Conditions for an energy difference from 2-RDM bounds: one N=O bond and one lone pair of peroxynitrous acid with its O1–O2–N–O4 dihedral at 0°

Peroxynitrous acid (HNO₃, SMILES OON=O, with its heavy atoms numbered from the left), with its O1–O2–N–O4 dihedral at 0°. Bond lengths in Å: N–O4 1.18. We keep 6 electrons in 5 localized RHF/6-31G orbitals, and freeze the other 26. Filled in the mean field: 1 = σ(N–O4), 2 = π(N–O4), 3 = p(O4). Empty: 4 = π*(N–O4), 5 = σ*(N–O4).

H = Σ h_pq E_pq + ½ Σ (pq|rs)(E_pq E_rs − δ_qr E_ps), where E_pq = a_p†a_q + b_p†b_q, and a and b annihilate up and down electrons. Our bounds are for this finite model, defined by these rounded integrals, with h_pq = h_qp, (pq|rs) = (qp|rs) = (rs|pq) and all others zero. All energies are in millihartree.
h11 = −4745, h22 = −3591, h33 = −3735, h44 = −2926, h55 = −3140, h13 = −20, h15 = 401, h24 = 402, h35 = 15
(11|11) = 912, (11|22) = 637, (11|33) = 641, (11|44) = 604, (11|55) = 811, (22|22) = 596, (22|33) = 589, (22|44) = 542, (22|55) = 616, (33|33) = 768, (33|44) = 487, (33|55) = 632, (44|44) = 587, (44|55) = 601, (55|55) = 782
(12|12) = 64, (13|13) = 51, (14|14) = 29, (15|15) = 203, (23|23) = 26, (24|24) = 171, (25|25) = 32, (34|34) = 14, (35|35) = 34, (45|45) = 40
(11|13) = 4, (11|15) = −17, (11|24) = −15, (11|35) = −3, (22|13) = 4, (22|15) = −57, (22|24) = −72, (22|35) = −3, (33|13) = 7, (33|15) = −155, (33|24) = −155, (33|35) = −6, (44|13) = 2, (44|15) = 37, (44|24) = 40, (44|35) = −1, (55|13) = 5, (55|15) = −29, (55|24) = −25, (55|35) = −3
(12|14) = 7, (12|23) = −1, (12|25) = −8, (12|34) = −2, (12|45) = 45, (13|15) = −3, (13|24) = −1, (13|35) = −33, (14|23) = −1, (14|25) = 28, (14|34) = −1, (14|45) = 12, (15|24) = 144, (15|35) = 3, (23|25) = −1, (23|34) = −17, (24|35) = 3, (25|34) = −1, (34|45) = −2

Let Δ be the energy of the lowest triplet with 6 electrons less that of the lowest singlet with 6, which is a spin gap within these orbitals. The difference of two lower bounds only estimates Δ. A rigorous window takes each lower bound against the other state's upper bound, so its width is the sum of the two gaps. Which conditions narrow it? The variational 2-RDM (two-electron reduced density matrix) lower bound, or bootstrap, is a semidefinite program. Its unknowns are the one- and two-body moments (expectation values), and it minimizes ⟨H⟩ under conditions that the true state meets. The moments that it finds, the minimizer, need not be those of any state. They can be taken real, and averaged over spin rotations and the changes of orbitals' signs that leave H unchanged. For an open shell, averaging over rotations makes the program smaller but the bound weaker. We start with the sum rules ⟨N⟩ = 6, ⟨E_pq N⟩ = 6⟨E_pq⟩ and ⟨S²⟩ = 0 for the singlet, or ⟨N⟩ = 6, ⟨E_pq N⟩ = 6⟨E_pq⟩ and ⟨S²⟩ = 2 for the triplet, and with ⟨O†O⟩ ≥ 0 for every O that removes two electrons (the P condition), adds two (Q) or moves one (G). At each step we try further conditions, going on to larger ones, up to a limit, if none gains much. We shortlist them by their results, and from that list keep for both states the cheapest that narrows the window at least nine tenths as much as the best. Where a cost differs between the states we give the larger.

For orbital 1, say, n1 = E11, m1 = 2 − n1, q1 = n1 − 1, S1 is its spin, and z1, s1 and d1 project on zero, single and double occupation. Numbers are computed in floating point unless they are called proved. Proved bounds are rounded outwards. Unproved energies and gains can be off by 1 in their last digit, as we round them so that they add up. Working uses the printed numbers, an expectation value given without working uses the unrounded moments, and a 0 may be a small number rounded.

The upper bounds come from trial states. Their main configurations are given as the number of electrons in each orbital, with their weights rounded down.
With 6 electrons, the lowest singlet eigenvector is at −14749.988, with 22200 95.2%, 20220 2.9%, 11211 0.97%, 21210 0.37%, 02202 0.32%, 22002 0.02%.
With 6 electrons, the lowest triplet eigenvector is at −14546.589, with 22110 92.5%, 21120 5.8%, 12111 1.0%, 02112 0.30%, 11121 0.13%, 01122 0.05%.
They put Δ at 203.399.

Step 1. P, Q and G leave gaps of 2.040 and 7.307. So the difference of the two lower bounds has an error of −5.267, and the window on Δ has width 9.347.

We look at the singlet. We show a few of the moments, rounded, in units of 10⁻⁴. We mostly pick ones that differ a lot from the trial state's, or that a test below depends on.
moment | meaning | trial state | minimizer
m2 | holes in π(N–O4) | 743 | 791
n4 | electrons in π*(N–O4) | 743 | 798
z3 | p(O4) empty | 5 | 9
m2n4 | holes in π(N–O4) times electrons in π*(N–O4) | 1340 | 1457
S3·S4 | spin correlation of p(O4) and π*(N–O4) | 0 | −7
E42² | a pair from π(N–O4) to π*(N–O4) | −3382 | −3489
E51² | a pair from σ(N–O4) to σ*(N–O4) | −1182 | −1274
Against the trial state, the minimizer changes the terms of H that move no electrons by +3.86. Among the others, it saves most on moving a pair from σ(N–O4) to σ*(N–O4) (−1.86), then a pair from π(N–O4) to π*(N–O4) (−1.83), then two electrons from σ(N–O4) and π(N–O4) to π*(N–O4) and σ*(N–O4) (−1.68).

To find the numbered tests, we scan thousands of simple inequalities at the minimizer, and pick a few that it breaks, favouring short ones with a large estimated gain.

(1) An odd number of electrons in π*(N–O4) leaves a net spin. With Y = n4 − 1 and T = 2 S3 + S4, Y + 2Tz is odd, so its square is at least 1, and averaging over rotations gives 3Y² + 4T² ≥ 3.
⟨Y²⟩ = ⟨1 − n4 + 2 d4⟩ = 10000 − 798 + 2(335) = 9872
⟨T²⟩ = ⟨3 s3 + ¾ s4 + 4 S3·S4⟩ = 3(3) + ¾(129) + 4(−7) ≈ 78
⟨3Y² + 4T² − 3⟩ = 3(9872) + 4(78) − 30000 = −72, which is impossible. The trial state gives 1.9.

We look at the triplet.
moment | meaning | trial state | minimizer
d5 | σ*(N–O4) doubly occupied | 38 | 86
q3 | excess electrons in p(O4) | 0 | 188
s3 | p(O4) singly occupied | 9999 | 9810
S3·S5 | spin correlation of p(O4) and σ*(N–O4) | 18 | 53
E51E42 | electrons from σ(N–O4) to σ*(N–O4) and from π(N–O4) to π*(N–O4) | −458 | −687
Against the trial state, the minimizer changes the terms of H that move no electrons by +5.21. Among the others, it saves most on moving two electrons from σ(N–O4) and π(N–O4) to π*(N–O4) and σ*(N–O4) (−7.43), then a pair from σ(N–O4) to σ*(N–O4) (−4.93).

(2) The spin of p(O4) can couple to σ*(N–O4) only while that holds one electron, and S3·S5 is −¾ in a singlet and ¼ in a triplet. So S3·S5 ≤ ¼ s5.
⟨¼ s5 − S3·S5⟩ = ¼(94) − 53 = −29.5, which is impossible. The trial state gives 12.7.

(3) W = S1·S5 − S3·S5 vanishes unless σ*(N–O4) has an unpaired electron. If only orbital 1 has one too, W ≥ −¾, and if only 3 has, W ≥ −¼. If both have, W is 0 in the quartet and ±½√3 in the doublets. So, rounding down, W ≥ −⅞ s5.
⟨⅞ s5 + S1·S5 − S3·S5⟩ = ⅞(94) + (−82) − 53 ≈ −53, which is impossible. The trial state gives 10.7.

Erdahl's T1 condition is ⟨O†O + OO†⟩ ≥ 0 for any sum O of products of three annihilators. The three-body terms cancel. T2 is like T1, but for products of a creator followed by two annihilators. T2′ extends T2 by letting each of its two squares add its own single annihilators, on any of the same orbitals, to O. Braces limit O to some orbitals. Three sets in braces give the orbitals for each of O's three factors. We can ask that a few orbitals have a positive reduced density matrix, with only the electron numbers and spins that the other orbitals can complete. Its higher moments are new unknowns, shared with any other condition on those orbitals.
A condition's cost is its number of Lagrange multipliers: one for an equation or inequality, and r(r + 1)/2 for each spin block with r rows, which makes 1000 for P, Q and G. Its gain is the rise in the bound when we add it and solve again.
To search for good orbitals for a type of condition, we estimate the gains of many choices for one state, solve with up to three of the most promising, and list the best for that state. Other candidates may just take the orbitals of a numbered test. In all we solve with 13 conditions, and list 9.
condition | cost | singlet's gain | triplet's gain | error | width
(1) alone | 1 | 0.066 | 0.000 | −5.333 | 9.281
density matrix of {3,4} | 15 | 0.066 | 0.000 | −5.333 | 9.281
density matrix of {3,5} | 15 | 0.011 | 0.621 | −4.657 | 8.715
(2) for every choice of orbitals | 20 | 0.076 | 0.794 | −4.549 | 8.477
T1 on {1}{5}{2,3,4} | 27 | 0.029 | 1.582 | −3.714 | 7.736
T1 on {1,3,5} | 37 | 0.080 | 0.841 | −4.506 | 8.426
T2′ on {2,4}†{1}{5} | 81 | 0.117 | 0.878 | −4.506 | 8.352
T2′ on {3,4}†{1}{5} | 81 | 0.011 | 1.607 | −3.671 | 7.729
density matrix of {1,3,5} | 91 | 0.270 | 2.452 | −3.085 | 6.625
We keep the density matrix of {1,3,5}, and the gaps become 1.770 and 4.855.

Step 2. The triplet has the larger gap.
moment | meaning | trial state | minimizer
q3 | excess electrons in p(O4) | 0 | 115
s3 | p(O4) singly occupied | 9999 | 9884
m1n5 | holes in σ(N–O4) times electrons in σ*(N–O4) | 266 | 333
S1·S4 | spin correlation of σ(N–O4) and π*(N–O4) | 12 | 49
E51E42 | electrons from σ(N–O4) to σ*(N–O4) and from π(N–O4) to π*(N–O4) | −458 | −666

The negative eigenvalues of the whole T1 matrix, over spin orbitals, add up to −247 in those units, with most weight on products of the orbitals 145 (24%), 144 (12%), 445 (9%) and 125 (9%). Those of T2 add up to −1020, led by 4†15 (8%), 5†15 (8%), 2†15 (7%) and 1†14 (6%).

(4) This tests the spins and occupations of σ(N–O4), π*(N–O4) and σ*(N–O4) with the T2′ operators u = a1E14, v = E54a5 and w = m1a4, writing (u,v) for ⟨u†v + vu†⟩.
(u,u) = ⟨m1 − z1 − 2 S1·S4⟩ = 229 − 47 − 2(49) = 84
(v,v) = ⟨n5 − d5 − 2 S4·S5⟩ = 239 − 57 − 2(−16) = 214
(w,w) = ⟨m1 + 2 z1⟩ = 229 + 2(47) = 323
(u,v) = ⟨−¼ m1n5 + S1·S5⟩ = −¼(333) + (−86) ≈ −169
(u,w) = ⟨½ m1 + z1⟩ = ½(229) + 47 = 161.5
(v,w) = ⟨−½ m1n5⟩ = −½(333) = −166.5
For O = 4u + 2v − w, (O,O) = 16(84) + 4(214) + 323 + 16(−169) − 8(161.5) − 4(−166.5) = −807, which is impossible. The trial state gives 267. Mixing in 807/1074 ≈ 75% of the trial state would repair it, so alone it can close at most that much of the gap.

(5) An odd number of electrons in σ(N–O4), π*(N–O4) and σ*(N–O4) leaves a net spin. With Y = m1 + q4 − n5 and T = S1 − S4 + S5, Y + 2Tz is odd, so 3Y² + 4T² ≥ 3.
⟨Y²⟩ = ⟨1 + m1 + n5 + 2 z1 − s4 + 2 d5 + 2 m1q4 − 2 m1n5 − 2 q4n5⟩ = 10000 + 229 + 239 + 2(47) − 9440 + 2(57) + 2(8) − 2(333) − 2(15) = 556
⟨T²⟩ = ⟨¾ s1 + ¾ s4 + ¾ s5 − 2 S1·S4 + 2 S1·S5 − 2 S4·S5⟩ = ¾(135) + ¾(9440) + ¾(126) − 2(49) + 2(−86) − 2(−16) ≈ 7038
⟨3Y² + 4T² − 3⟩ = 3(556) + 4(7038) − 30000 = −180, which is impossible. The trial state gives 114.

We solve with 14 conditions, and list 8.
condition | cost | singlet's gain | triplet's gain | error | width
(4) alone | 1 | 0.018 | 0.474 | −2.629 | 6.133
T1 on {2,4} | 3 | 0.000 | 0.020 | −3.065 | 6.605
(4) with any coefficients | 6 | 0.023 | 0.511 | −2.597 | 6.091
T1 on {1}{1,5}{2,4} | 24 | 0.056 | 1.052 | −2.089 | 5.517
(5) for every choice of orbitals | 30 | 0.000 | 0.114 | −2.971 | 6.511
T1 on {2,4,5} | 37 | 0.081 | 0.021 | −3.145 | 6.523
T2 on {1,2} | 39 | 0.000 | 0.000 | −3.085 | 6.625
density matrix of {1,4,5} | 91 | 0.192 | 1.462 | −1.815 | 4.971
We keep the density matrix of {1,4,5}, and the gaps become 1.578 and 3.393.

Step 3. The triplet has the larger gap.
moment | meaning | trial state | minimizer
q3 | excess electrons in p(O4) | 0 | 84
s3 | p(O4) singly occupied | 9999 | 9915
m1m2 | holes in σ(N–O4) times holes in π(N–O4) | 25 | 95
E52² | a pair from π(N–O4) to σ*(N–O4) | −282 | −689
E51E42 | electrons from σ(N–O4) to σ*(N–O4) and from π(N–O4) to π*(N–O4) | −458 | −650

(6) This tests the amplitude for moving a pair from π(N–O4) to σ*(N–O4) with the T2 operators u = E25a1, v = E21a5 and w = E52a1.
(u,u) = ⟨m1 − ½ m1m2 − ½ m1n5 + ½ m2n5 − 2 S2·S5⟩ = 45
(v,v) = ⟨m1 − ½ m1m2 − ½ m1n5 + ½ m2n5 − 2 S1·S2⟩ = 83
(w,w) = ⟨2 − m1 − m2 − n5 + ½ m1m2 + ½ m1n5 + ½ m2n5 − 2 S2·S5⟩ = 19118
(u,v) = ⟨−½ m1 + ¼ m1m2 + ¼ m1n5 − ¼ m2n5 + S1·S2 − S1·S5 + S2·S5⟩ = 67
(u,w) = ⟨E52²⟩ = −689
(v,w) = ⟨−½ E52²⟩ = 344
For O = 20u − 13v + w, (O,O) = 400(45) + 169(83) + 19118 − 520(67) + 40(−689) − 26(344) = −20199, which is impossible. The trial state gives 18042.

We solve with 10 conditions, and list 5.
condition | cost | singlet's gain | triplet's gain | error | width
T1 on {1,2} | 3 | 0.000 | 0.000 | −1.815 | 4.971
T2 on {1,5}†{4}{2,4} | 24 | 0.208 | 0.530 | −1.493 | 4.233
T1 on {4}{1,5}{2,4} | 24 | 0.301 | 0.560 | −1.556 | 4.110
T1 on {2,4}{2,4}{1,4,5} | 58 | 0.529 | 1.321 | −1.023 | 3.121
density matrix of {1,2,5} | 91 | 0.066 | 1.107 | −0.774 | 3.798
We keep T1 on {2,4}{2,4}{1,4,5}, and the gaps become 1.049 and 2.072.

Step 4. The triplet has the larger gap.
moment | meaning | trial state | minimizer
q3 | excess electrons in p(O4) | 0 | 47
s3 | p(O4) singly occupied | 9999 | 9951
m1n5 | holes in σ(N–O4) times electrons in σ*(N–O4) | 266 | 289
E52² | a pair from π(N–O4) to σ*(N–O4) | −282 | −596
E51E42 | electrons from σ(N–O4) to σ*(N–O4) and from π(N–O4) to π*(N–O4) | −458 | −548

(7) This tests the amplitude for moving a pair from π(N–O4) to σ*(N–O4) with the T2′ operators u = m1a2, v = n5a2 and w = E25a5.
(u,u) = ⟨m1 + 2 z1⟩ = 206 + 2(37) = 280
(v,v) = ⟨n5 + 2 d5⟩ = 218 + 2(46) = 310
(w,w) = ⟨1 − ½ m2 − n5 + d5 + ½ m2n5⟩ = 10000 − ½(646) − 218 + 46 + ½(101) = 9555.5
(u,v) = ⟨m1n5⟩ = 289
(u,w) = 0
(v,w) = ⟨−E52²⟩ = 596
For O = 20u − 19v + w, (O,O) = 400(280) + 361(310) + 9555.5 − 760(289) + 40(0) − 38(596) = −8822.5, which is impossible. The trial state gives 2418. So alone it can close at most 8822.5/11240.5 ≈ 78% of the gap.

We solve with 20 conditions, and list 11.
condition | cost | singlet's gain | triplet's gain | error | width
(7) alone | 1 | 0.000 | 0.155 | −0.868 | 2.966
T1 on {1,2} | 3 | 0.000 | 0.000 | −1.023 | 3.121
(7) with any coefficients | 6 | 0.000 | 0.169 | −0.854 | 2.952
T2 on {1,2} | 39 | 0.000 | 0.000 | −1.023 | 3.121
T2′ on {2}†{1,5}{1,5} | 56 | 0.000 | 0.031 | −0.992 | 3.090
T1 on {1,5}{2,5}{1,4,5} | 101 | 0.044 | 0.062 | −1.005 | 3.015
T2′ on {2,5}†{1}{1,2,5} | 146 | 0.005 | 0.261 | −0.767 | 2.855
T1 on {1,5}{1,2,4}{2,4,5} | 181 | 0.117 | 0.387 | −0.753 | 2.617
T1 on {1,2,4,5} | 220 | 0.118 | 0.407 | −0.734 | 2.596
density matrices of {1,2,3}, {1,2,4} and {1,2,5} | 273 | 0.257 | 0.712 | −0.568 | 2.152
density matrix of {1,2,4,5} | 475 | 1.002 | 1.770 | −0.255 | 0.349
We keep the density matrix of {1,2,4,5}, and the gaps become 0.047 and 0.302.

For comparison, P, Q and G would leave 0.685 and 2.193 with all of T1 at a cost of 875, or 0.020 and 0.377 with all of T2′ at a cost of 10455.

For the member of the multiplet with Sz = S, which S₊ annihilates, instead of the average over rotations, P, Q and G alone would cost 2795 and leave an energy gap of 0.109 for the triplet.

For the conditions that we kept, the Lagrange multipliers write H as a constant plus terms with nonnegative expectation values (a sum-of-squares certificate, too long to print). Rounding them and the trial states, checking in exact arithmetic and rounding the result outwards proves −14750.036 ≤ E(singlet) ≤ −14749.988 and −14546.891 ≤ E(triplet) ≤ −14546.588.
So 203.097 ≤ Δ ≤ 203.448.